A Peierls distortion of the t–J model on the stub chain at n = 2/3

Spin-½ electrons move on an infinite one-dimensional lattice with sites A, B, C, D, E and F in each cell, and the operators c are projected so that no site is doubly occupied. Each cell's bonds, with the far end's cell offset in brackets, are of two types:
  α (backbone): A–B, B–D, D–E, E–A(1), with t = 1, J = 1.5
  β (stubs): A–C, D–F, with t = 1.5, J = 3.38
Coordination numbers are 3 for A and D, 2 for B and E, and 1 for C and F.

  H = Σ_bonds [−t T_ij + J(S_i·S_j − (1/4) n_i n_j)],

with T_ij = Σ_σ (c†_iσ c_jσ + h.c.), n_i = n_i↑ + n_i↓ and S_i the spin at i. There are n = 2/3 electrons per site, or 4 per cell, and e is the ground-state energy per site. A static distortion multiplies t by 1 + u on A–B and E–A(1), and by 1 − u on B–D and D–E, at an elastic cost Ku² per site, with |u| ≤ 1. For which K does the minimum of Φ = e(u) + Ku² provably lie at u ≠ 0, and where?

Bounds on e, Φ and |u| are rounded outwards (lower ones down, upper ones up), and the limits on K down. Gaps come from the printed numbers.

Lower bounds come from Anderson's argument. In a symmetry-averaged state equivalent terms have equal means, so one cell of H − μ Σ n_i has the same mean as any cluster operator h with the same total coefficient for each type of term. That mean is at least the lowest level of h over all particle numbers. The equivalent sites are A ~ D, B ~ E and C ~ F. At u ≠ 0 only the symmetries that keep the distortion count, so some types split. The coefficients are optimized on the sites A0 B0 C0 D0 F0, and then on E0 A1 B1 C1 D1 E1 F1 A2 B2 C2, there with T_ij and S_i·S_j allowed on further pairs, in 4 s a point. Sites are named by position, so B1 is site B of cell 1. Upper bounds are from matrix-product states of bond dimension up to 56. The gap between the two is given relative to the energy 1.1256 that the undistorted trial state gains over uncorrelated sites, filled at random. At u = 0 these have energy −0.2363.

At u = 0, with sites numbered from 1 as listed, the coefficients on five sites, at μ = −1.7, round to
  h = −4(T_12 + T_24)/2 − 3(T_13 + T_45)/2 + 6(S_1·S_2 + S_2·S_4)/2 + 6.76(S_1·S_3 + S_4·S_5)/2 − 1.5(n_1 n_2 + n_2 n_4)/2 − 1.69(n_1 n_3 + n_4 n_5)/2 + 3.4(n_1 + n_4)/2 + 3.4 n_2 + 3.4(n_3 + n_5)/2.
With 0, 1, 2, … electrons the lowest levels are about 0.00, −0.97, −1.612, −1.48, −1.608, 0.78. The proved minimum gives e ≥ [−1.6119 − 1.7 × 4]/6 ≥ −1.4020. A separate certificate, not shown, has less rounded coefficients, and its own minimum over all particle numbers gives −1.4016.

At u = 0.5, the coefficients on five sites, at μ = −1.726, round to
  h = −3 T_12 − T_24 − 1.5 T_13 − 1.5 T_45 + 3 S_1·S_2 + 3 S_2·S_4 + 3.38 S_1·S_3 + 3.38 S_4·S_5 − 0.75 n_1 n_2 − 0.75 n_2 n_4 − 0.845 n_1 n_3 − 0.845 n_4 n_5 + 1.726 n_1 + 3.452 n_2 + 1.726 n_3 + 1.726 n_4 + 1.726 n_5.
The levels are about 0.00, −1.20, −1.767, −1.61, −1.767, 0.93. The proved minimum gives e ≥ [−1.7672 − 1.726 × 4]/6 = −1.4452.

The table's other lower bounds, including all those on 10 sites, come from separate certificates that are not shown. Unless stated otherwise, what follows uses the better lower bound in each row.
u | lower bound, 5 sites | lower bound, 10 sites | upper bound | gap
0 | −1.4016 | −1.3624 | −1.3619 | 0.044%
0.1 | −1.4034 | −1.3642 | – | –
0.2 | −1.4088 | −1.3679 | −1.3669 | 0.089%
0.3 | −1.4178 | −1.3741 | −1.3730 | 0.098%
0.4 | −1.4300 | −1.3827 | −1.3816 | 0.098%
0.5 | −1.4452 | −1.3936 | −1.3925 | 0.098%
0.6 | −1.4634 | −1.4067 | −1.4057 | 0.089%
0.8 | −1.5076 | −1.4391 | −1.4386 | 0.044%
1 | −1.5615 | −1.4796 | – | –

The lattice distorts if some trial state has Φ below the lower bound at u = 0:
  u = 0.2: (−1.3624 + 1.3669)/0.2² proves it for K < 0.112
  u = 0.3: (−1.3624 + 1.3730)/0.3² proves it for K < 0.117
  u = 0.4: (−1.3624 + 1.3816)/0.4² proves it for K < 0.120
  u = 0.5: (−1.3624 + 1.3925)/0.5² proves it for K < 0.120
  u = 0.6: (−1.3624 + 1.4057)/0.6² proves it for K < 0.120
  u = 0.8: (−1.3624 + 1.4386)/0.8² proves it for K < 0.119
So u ≠ 0 for every K < 0.120. The bound from five sites would reach K < 0.057. If the trial energy at u = 0 were exact, the limit would be 0.125.

A symmetry reverses u, and e is concave in u since H is linear in it. So between grid points e lies above the chords of the lower bounds. At K = 0.096 the best trial state has Φ ≤ −1.4386 + 0.096 × 0.8² ≤ −1.3771.
range of u | slope of the chord | Φ is at least | verdict
0 to 0.1 | −0.018 | −1.3633 | excluded
0.1 to 0.2 | −0.037 | −1.3641 | excluded
0.2 to 0.3 | −0.062 | −1.3655 | excluded
0.3 to 0.4 | −0.086 | −1.3674 | excluded
0.4 to 0.5 | −0.109 | −1.3696 | excluded
0.5 to 0.6 | −0.131 | −1.3722 | excluded
0.6 to 0.8 | −0.162 | −1.3777 | possible
0.8 to 1 | −0.2025 | −1.3836 | possible
Solving for the crossings, and rounding outwards, leaves 0.75 ≤ |u| ≤ 1.

At K = 0.066, u = 0.8 gives Φ ≤ −1.3963, which leaves 0.79 ≤ |u| ≤ 1. At K = 0.2, u = 0 gives Φ ≤ −1.3619, which leaves |u| ≤ 0.14. At K = 0.6, u = 0 gives Φ ≤ −1.3619, which leaves |u| ≤ 0.05.